Smearing bounds for an electron gas in two bands

Point charges Z fill space on a rigid background of charge density −3/(4πr_s³), with Coulomb forces, in Hartree units. We bound the ground-state energy per particle, ε, at r_s = 0.3, 1.5, 10 and 60.

Species | Fixed share | Z | Principal masses | Statistics
A | 0.8 | 1 | 1, 1, 2 | Fermi, six flavours
B | 0.2 | 1 | 4, 4, 80 | Fermi, six flavours

Bounds are rounded outwards (lower ones down, upper ones up) unless marked ≈, and each species' trial energy is rounded up. Gaps come from the printed numbers.

Following Lieb and Narnhofer, smear each charge over a radius R, with a share Q(y) of it within yR. By Newton's theorem that lowers the repulsion, and with the self-energies Z²α/R added the electrostatic energy is positive. Here α = (1 + ∫₀¹Q²/y² dy)/2. The background costs ZβR²/(2r_s³) more, with β = ∫₀¹y² dQ. The best R = r_s∛(Zα/β) bounds the potential energy by −cZ^(5/3)/r_s, where c = (3/2)∛(α²β).

(a) The density ∝ (1 + y³)(1 − y²) has Q = (40/21)y³ − (8/7)y⁵ + (20/21)y⁶ − (5/7)y⁸, so Q²/y² = (1600/441)y⁴ − (640/147)y⁶ + (1600/441)y⁷ + (64/49)y⁸ − (240/49)y⁹ + (400/441)y¹⁰ + (80/49)y¹¹ − (200/147)y¹² + (25/49)y¹⁴. Then 2α = 1 + 320/441 − 640/1029 + 200/441 + 64/441 − 24/49 + 400/4851 + 20/147 − 200/1911 + 5/147 = 600524/441441, and β = 8/7 − 40/49 + 5/7 − 4/7 = 23/49. So ∛(α/β) = 1.132 and c ≤ 0.9017.

(b) The density ∝ y³(1 + 2y)(1 − y)² has Q = 12y⁶ − 27y⁸ + 16y⁹, so Q²/y² = 144y¹⁰ − 648y¹² + 384y¹³ + 729y¹⁴ − 864y¹⁵ + 256y¹⁶. Then 2α = 1 + 144/11 − 648/13 + 192/7 + 243/5 − 54 + 256/17 = 113346/85085, and β = 9 − 108/5 + 144/11 = 27/55. So ∛(α/β) = 1.107 and c ≤ 0.9025.

(c) The density ∝ y²(1 + 3y²)(1 − y²) has Q = (21/16)y⁵ + (15/8)y⁷ − (35/16)y⁹, so Q²/y² = (441/256)y⁸ + (315/64)y¹⁰ − (285/128)y¹² − (525/64)y¹⁴ + (1225/256)y¹⁶. Then 2α = 1 + 49/256 + 315/704 − 285/1664 − 35/64 + 1225/4352 = 5845/4862, and β = 15/16 + 35/24 − 315/176 = 20/33. So ∛(α/β) = 0.9973 and c ≤ 0.9042.

The uniform ball has α = β = 3/5 and c = 9/10, the best of these. Ideal Fermi seas, with the masses' geometric mean, bound the kinetic energy by (0.8 × 0.36334 + 0.2 × 0.016732)/r_s² ≈ 0.29402/r_s². From above, fermions take the best of a Fermi sea, a polarized one and a polarized determinant of Gaussians on a bcc lattice. The species are either mixed but independent, or apart in neutral domains, and the table has each one's energy per particle.

r_s | 0.3 | 1.5 | 10 | 60
ε ≥, (a) | 0.261 | −0.4705 | −0.08723 | −0.01495
ε ≥, (b) | 0.258 | −0.4710 | −0.08731 | −0.01496
ε ≥, (c) | 0.252 | −0.4722 | −0.08748 | −0.01499
ε ≥, uniform balls | 0.266 | −0.4694 | −0.08706 | −0.01492
A mixed | 3.065 (sea) | −0.0330 (sea) | −0.04459 (crystal) | −0.01121 (crystal)
B mixed | −0.332 (sea) | −0.1992 (crystal) | −0.04361 (crystal) | −0.00813 (crystal)
ε ≤, mixed | 2.386 | −0.0662 | −0.04439 | −0.01059
A apart | 3.637 (sea) | −0.0221 (sea) | −0.04658 (crystal) | −0.01198 (crystal)
B apart | −0.343 (sea) | −0.2617 (crystal) | −0.06996 (crystal) | −0.01359 (crystal)
ε ≤, apart | 2.841 | −0.0700 | −0.05125 | −0.01230
best gap/(0.9/r_s) | 71% | 67% | 40% | 17%